A biaxial molecular magnet of spin 10 in a tilted field: bounds from sums of squares

A giant spin has the anisotropy D S_z² + E′(S_x² − S_y²), with D = 1 and E′ = −0.3, so that x is its easy axis and z its hard one. The Zeeman field is (20, 0, 2). On the 21 states of S = 10, with [S_x, S_y] = iS_z,
H = −0.3 S_x² + 0.3 S_y² + S_z² − 20 S_x − 2 S_z.
Bound the lowest eigenvalue E.

Bounds are rounded outwards (lower ones down, upper ones up). Gaps and percentages come from the printed numbers, unless stated otherwise.

A coherent state along the unit vector n has ⟨S_x²⟩ = 95 n_x² + 5, so ⟨H⟩ = −28.5 n_x² + 28.5 n_y² + 95 n_z² − 200 n_x − 20 n_z + 5. At n = (√0.997975, 0, 0.045), E ≤ −223.947. At the unrounded minimum the curvatures of ⟨H⟩/S are 31.42 and 44.67, so harmonic fluctuations would lower its −223.9473 by (√44.67 − √31.42)²/4, to −224.2379 (uncertified). With m the projection on the unrounded best n, the states m = 9 and 8 lie 38.0 and 74.2 above m = 10, and |⟨10|H|8⟩| ≈ 4.81. Mixing m ≥ 8 gives E ≤ −224.2574 and m ≥ 6 gives E ≤ −224.2607.

Berezin–Lieb. H is an integral over coherent-state projectors, which resolve the identity, of a function found by S_x → 11 n_x and S_x² → 11·11.5 n_x² − 5.5. So E is at least that function's minimum on the sphere. The function is −37.95 n_x² + 37.95 n_y² + 126.5 n_z² − 220 n_x − 22 n_z − 5.5. Adding 148.005 (n² − 1) and completing squares, E ≥ −5.5 − 148.005 − 110²/110.055 − 11²/274.505 ≥ −263.891.

Real squares. Adding 1.25 times the Casimir S_x² + S_y² + S_z² = 110 gives H + 137.5 = 0.95 S_x² + 1.55 S_y² + 2.25 S_z² − 20 S_x − 2 S_z. Completing each square, E ≥ −137.5 − 10²/0.95 − 1²/2.25 ≥ −243.208. Equality would need the sharp values S_x ≈ 10.5, S_y = 0 and S_z ≈ 0.444, against ΔS_y ΔS_z ≥ |⟨S_x⟩|/2 ≈ 5.25.

Complex squares are positive too, and bring in the commutators:
A = 0.91 S_x + 0.034 iS_y − 9.087, A†A = 0.8281 S_x² + 0.001156 S_y² − 16.53834 S_x − 0.03094 S_z + 82.573569,
B = 2.21 S_z − 1.826 iS_y − 0.983, B†B = 3.334276 S_y² + 4.8841 S_z² − 4.03546 S_x − 4.34486 S_z + 0.966289.
With 1.21 times the Casimir,
H + 133.1 = 0.91 S_x² + 1.51 S_y² + 2.21 S_z² − 20 S_x − 2 S_z = A†A/0.91 + B†B/2.21 + r S_y² − 9.087²/0.91 − 0.983²/2.21,
where r = 1.51 − 0.034²/0.91 − 1.826²/2.21 ≈ 7.5×10⁻⁶ > 0. So E ≥ −133.1 − 9.087²/0.91 − 0.983²/2.21 ≥ −224.278.

Diagonalization gives E ≤ −224.260762, which is about 0.313 below the best coherent state's −223.9473. Gaps are shares of that 0.313. The ground state's unrounded moments give ⟨A†A/0.91⟩ ≈ 0.016, ⟨B†B/2.21⟩ ≈ 0.00089 and ⟨r S_y²⟩ ≈ 4.5×10⁻⁵. The harmonic estimate is too high by 7.3%. The best sums of squares of polynomials of degree d in the spin give these bounds, beside the (uncertified) moments of their dual solutions. Each row has its own certificate, which isn't printed, so d = 1 can beat the rounded squares above.
d | operators | E ≥ | gap | ⟨S_x²⟩ | ⟨S_y²⟩ | ⟨S_z²⟩ | ⟨S_x⟩ | ⟨S_z⟩ | time
1 | 4 | −224.277358 | 5.3% | 99.64 | 6.04 | 4.32 | 9.98 | 0.44 | 30 ms
2 | 9 | −224.260763 | 0.00032% | 99.66 | 5.98 | 4.36 | 9.98 | 0.44 | 80 ms
exact | – | −224.260763 | – | 99.66 | 5.98 | 4.36 | 9.98 | 0.44 | –

For other spins, with the linear terms multiplied by S/10, the energy, that scale and each method's gap are below. The row S = 10 uses the figures above, and the others unrounded ones.
S | E ≤ | scale | Berezin–Lieb | real squares | d = 1 | d = 2
5/2 | −12.858 | 0.0774 | 13722% | 5926% | 22% | ≤0.01%
5 | −54.521 | 0.156 | 12995% | 5997% | 11% | ≤0.01%
10 | −224.260 | 0.313 | 12661% | 6053% | 5.3% | 0.00032%
20 | −909.391 | 0.628 | 12471% | 6072% | 2.6% | ≤0.01%
40 | −3662.261 | 1.26 | 12385% | 6085% | 1.3% | ≤0.01%